Temple's bound for LiH³⁺ as a diatomic

Nuclei 1,2, of charges 3, 1, are fixed on the z axis at 0 and 4. An electron in ℝ³, at distances r₁, r₂ from them, has H = −½Δ − 3/r₁ − 1/r₂ in atomic units. We enclose its ground energy E from a trial function's mean ⟨H⟩ and variance σ².

Bounds are rounded outwards (lower ones down, upper ones up), and gaps come from the printed numbers. Each basis's ⟨H⟩ and Eckart's numerator are rounded up, and ρ and Eckart's denominator down.

The point group is C∞v, and no two sites are equivalent. The distances, which the sums use unrounded, are
site | to 1 | to 2 | others' charge/distance, summed | ⟨H⟩ in its 1s orbital
1 | 0 | 4 | 0.250 | −4.75
2 | 4 | 0 | 0.750 | −1.25

The ground state has no node, so the group leaves it unchanged, and all trial functions below are invariant too. If ρ is at most the next level of that symmetry, then ⟨(H−E)(H−ρ)⟩ ≥ 0, so E ≥ ⟨H⟩ − σ²/(ρ − ⟨H⟩) once ⟨H⟩ < ρ. Birman–Schwinger with N Sturmian shells on each of the 2 sites and a bounded tail certifies these floors under the first three such levels:
N | lowest | second | third | time
2 | −5.56 | −2.01 | −1.69 | 10 ms
4 | −5.13 | −1.56 | −1.45 | 10 ms
6 | −4.95 | −1.52 | −1.38 | 10 ms
8 | −4.86 | −1.51 | −1.36 | 20 ms
12 | −4.80 | −1.49 | −1.34 | 40 ms
20 | −4.764 | −1.483 | −1.328 | 0.2 s
So take ρ = −1.49.

As a first trial function u, add up
2e^(−0.8r₁²) + 10e^(−4r₁²) + 8e^(−25r₁²).
With T = −½Δ and V = T − H, normalized u has ⟨T⟩ = 4.67, ⟨V⟩ = 9.37, ‖Tu‖² = 77.6, 2⟨Tu,Vu⟩ = 197.1 and ⟨V²⟩ = 162.0. So ⟨H⟩ is in [−4.70, −4.69] and σ² = ‖Hu‖² − ⟨H⟩² ≈ 77.6 − 197.1 + 162.0 − 22.0, from unrounded integrals, is at most 20.6, which gives E ≥ −4.70 − 20.6/3.2 ≥ −11.2.

Now give each site Gaussians with exponents 0.2×2.5ʲ, j = 0–31 for s, 1–10 for p, 1–6 for d and 2–4 for f, and keep their combinations of that symmetry; the interval integrals take 0.5 s. Temple uses the Ritz vector, and Lehmann's bound is Temple's maximized over the basis, which grows in j or in angular momentum, whichever gives the smaller σ². The split is the percentage of σ² within 0.04 of a site, from 0.04 to 0.4, and beyond 0.4 (uncertified).
basis | size | ⟨H⟩ | σ² ≤ | split | Temple | Lehmann | its gap/(−E)
s, j≤3 | 8 | −4.314 | 20.0 | 38/54/8 | −11.40 | −5.57 | 26%
s, j≤6 | 14 | −4.736 | 15.2 | 87/13/<1 | −9.42 | −5.52 | 17%
s, j≤10 | 22 | −4.749 | 3.06 | 99/1/<1 | −5.69 | −5.20 | 9.5%
s, j≤15 | 32 | −4.7499 | 0.321 | 100/<1/<1 | −4.849 | −4.837 | 1.8%
s, j≤20 | 42 | −4.74999 | 0.0333 | 98/<1/2 | −4.7603 | −4.7600 | 0.21%
s, j≤25 | 52 | −4.74999 | 0.00399 | 83/2/15 | −4.7513 | −4.7512 | 0.025%
s, j≤31 | 64 | −4.749994 | 0.000912 | 25/9/66 | −4.75028 | −4.75027 | 0.0058%
sp, j≤31 | 84 | −4.750101 | 0.000479 | 47/8/45 | −4.75025 | −4.75024 | 0.0029%
spd, j≤31 | 96 | −4.750104 | 0.000462 | 49/8/43 | −4.75025 | −4.75024 | 0.0029%
spdf, j≤31 | 102 | −4.750104 | 0.000462 | 49/8/43 | −4.75025 | −4.75024 | 0.0029%
In the last row Temple's bound is 0.000462/3.26 ≈ 0.00014 under ⟨H⟩, and beats the Sturmian floor −4.764.

Raising the top exponent from 186265 to 1.8×10⁷ divides σ² by 9.6 and lifts Temple's bound by 0.089, while the unrounded ⟨H⟩ moves by 6×10⁻⁸. In the row s, j≤3, Lehmann's vector cuts Temple's error, measured from −4.750104, 8.1-fold although only 19% of it is the wanted state; 43% is the last row's second Ritz state, at −1.46.

Leaving out some of the 102 functions moves the two unrounded bounds as follows:
left out | ⟨H⟩ rises by | Lehmann falls by
j>10 | 6.1×10⁻⁵ | 0.34
exponents up to 0.5 | 0.0051 | 0.0012
p | 0.00011 | 2.3×10⁻⁵
d | 2.7×10⁻⁶ | 1.8×10⁻⁶
f | 1.5×10⁻⁷ | 1.3×10⁻⁷
those on {1} | 3.5 | no bound is left
those on {2} | 9.4×10⁻⁸ | 5.1×10⁻⁸

With ρ = −2.01 from N = 2, Temple's last gap would be 0.00017 in place of 0.00014. Lehmann's method with two levels under ρ = −1.33 gives E ≥ −4.75023. Its floor for the second level of this symmetry is no better than the Sturmian one, which, with the second Ritz value, puts that level in [−1.483, −1.460], which is [3.267, 3.291] above E. By Eckart's inequality, at most (⟨H⟩ − E)/(ρ − E) ≤ 0.00013/3.26 ≤ 4.0×10⁻⁵ of the last Ritz vector's squared norm lies outside the true state. Altogether −4.75023 ≤ E ≤ −4.750104.